Landau levels with both Rashba and Dresselhaus coupling

An electron in the continuum plane has H = ½π² + (σ_xπ_y − σ_yπ_x) + ½(σ_xπ_x − σ_yπ_y) − ½σ_z, with π = p + (−y, x) for a field B = 2, Pauli matrices σ and ħ = m = e = 1. With n the Landau index, the parity (−1)ⁿσ_z is conserved. Enclose E, the lowest Landau level of parity −1.

Bounds, including intermediate ones, are rounded outwards (lower ones down, upper ones up). Relative gaps and percentages come from the printed numbers.

The state (n, σ_z) has energy 2(n + ½) − ½σ_z. The Rashba term joins (n, ↑) to (n + 1, ↓), with the squared element 2·2·1²(n + 1) = 4(n + 1). The Dresselhaus term joins (n, ↓) to (n + 1, ↑), with (n + 1). The sector is a chain with energies aᵢ and bonds bᵢ from i to i + 1:
i | n, spin | aᵢ | bᵢ²
0 | 0, ↓ | 1.5 | 1
1 | 1, ↑ | 2.5 | 8
2 | 2, ↓ | 5.5 | 3
3 | 3, ↑ | 6.5 | 16
4 | 4, ↓ | 9.5 | 5
5 | 5, ↑ | 10.5 | 24
6 | 6, ↓ | 13.5 | 7
7 | 7, ↑ | 14.5 | 32
8 | 8, ↓ | 17.5 | 9
9 | 9, ↑ | 18.5 | 40

Completing the square on the lowering operator leaves 1 − 0.5 − 2 = −1.5 for ↑ and 1 + 0.5 − 0.5 = 1 for ↓, so H ≥ −1.5.

Cutting the chain gives upper bounds. For lower bounds, Cauchy–Schwarz trades each bond b of the tail for shifts −w and −b²/w of its two sites. If the tail then stays above ε, there are at most as many levels below ε as negative pivots dᵢ = aᵢ − ε − bᵢ²/dᵢ₊₁.

Keep 4 sites, with w alternating between 2 and 0.6 from b₃ on. Site 4 becomes 9.5 − 0.6 − 16/2 ≥ 0.900, and site 5 becomes 10.5 − 2 − 5/0.6 ≥ 0.166. Every two sites these rise by 0 and 0.67. At ε = 0.094:
  d₃ = 6.406 − 2 ≈ 4.406
  d₂ = 5.406 − 3/4.406 ≈ 4.72511
  d₁ = 2.406 − 8/4.72511 ≈ 0.71292
  d₀ = 1.406 − 1/0.71292 ≈ 0.0033
With no negative pivots, E ≥ 0.094. The plain cut at ε = 0.134 has
  d₃ = 6.366
  d₂ = 5.366 − 3/6.366 ≈ 4.8947465
  d₁ = 2.366 − 8/4.8947465 ≈ 0.731595
  d₀ = 1.366 − 1/0.731595 ≈ −0.00088
With one negative pivot, E ≤ 0.134.

Keep 8 sites, with w alternating between 2 and 0.55 from b₇ on. Site 8 becomes 17.5 − 0.55 − 32/2 ≥ 0.9500000, and site 9 becomes 18.5 − 2 − 9/0.55 ≥ 0.1363636. Every two sites these rise by 0 and 0.36. At ε = 0.0999784:
  d₇ = 14.4000216 − 2 ≈ 12.400022
  d₆ = 13.4000216 − 7/12.400022 ≈ 12.8355065
  d₅ = 10.4000216 − 24/12.8355065 ≈ 8.5302084
  d₄ = 9.4000216 − 5/8.5302084 ≈ 8.81386945
  d₃ = 6.4000216 − 16/8.81386945 ≈ 4.58470086
  d₂ = 5.4000216 − 3/4.58470086 ≈ 4.745671384
  d₁ = 2.4000216 − 8/4.745671384 ≈ 0.714274874
  d₀ = 1.4000216 − 1/0.714274874 ≈ 0.00000035
With no negative pivots, E ≥ 0.0999784. The plain cut at ε = 0.0999828 has
  d₇ = 14.4000172
  d₆ = 13.4000172 − 7/14.400017 ≈ 12.9139067
  d₅ = 10.4000172 − 24/12.9139067 ≈ 8.5415556
  d₄ = 9.4000172 − 5/8.5415556 ≈ 8.8146437
  d₃ = 6.4000172 − 16/8.8146437 ≈ 4.5848559
  d₂ = 5.4000172 − 3/4.5848559 ≈ 4.74568911
  d₁ = 2.4000172 − 8/4.74568911 ≈ 0.71427677
  d₀ = 1.4000172 − 1/0.71427677 ≈ −0.00000033
With one negative pivot, E ≤ 0.0999828.

In exact arithmetic, with gaps relative to the cyclotron energy 2:
sites | first w | lower | upper | relative gap | seconds
1 | 1.7 | −0.3 | 1.6 | 0.95 | 0.02
2 | 2 | −0.2 | 0.9 | 0.55 | 0.03
3 | 0.69 | 0.09 | 0.22 | 0.065 | 0.04
4 | 2 | 0.094 | 0.134 | 0.020 | 0.04
5 | 0.6 | 0.0999 | 0.1029 | 0.0015 | 0.03
6 | 2 | 0.09992 | 0.10055 | 3.2e-4 | 0.04
8 | 2 | 0.0999784 | 0.0999828 | 2.2e-6 | 0.04
10 | 2 | 0.099978740 | 0.099978757 | 8.5e-9 | 0.04

The eigenstate's weights on sites 0 to 7 are about 0.2647, 0.5188, 0.1843, 0.0263, 0.0054, 3.7e-4, 5.4e-5 and 2.4e-6 (uncertified). They give ⟨σ_z⟩ ≈ 0.091. Second-order perturbation theory from site 0 gives 1.5 − 1/1 ≈ 0.500, which is above the best upper bound by 20% of 2.

The first three levels of each parity:
parity | level | lower | upper
+1 | 1 | −0.62388 | −0.62387
+1 | 2 | 1.68782 | 1.68783
+1 | 3 | 4.32516 | 4.32517
−1 | 1 | 0.09997 | 0.09998
−1 | 2 | 1.86003 | 1.86004
−1 | 3 | 3.29632 | 3.29633
The ground level has parity +1, and the first gap lies between 0.72384 and 0.72386, against 1 without spin–orbit coupling.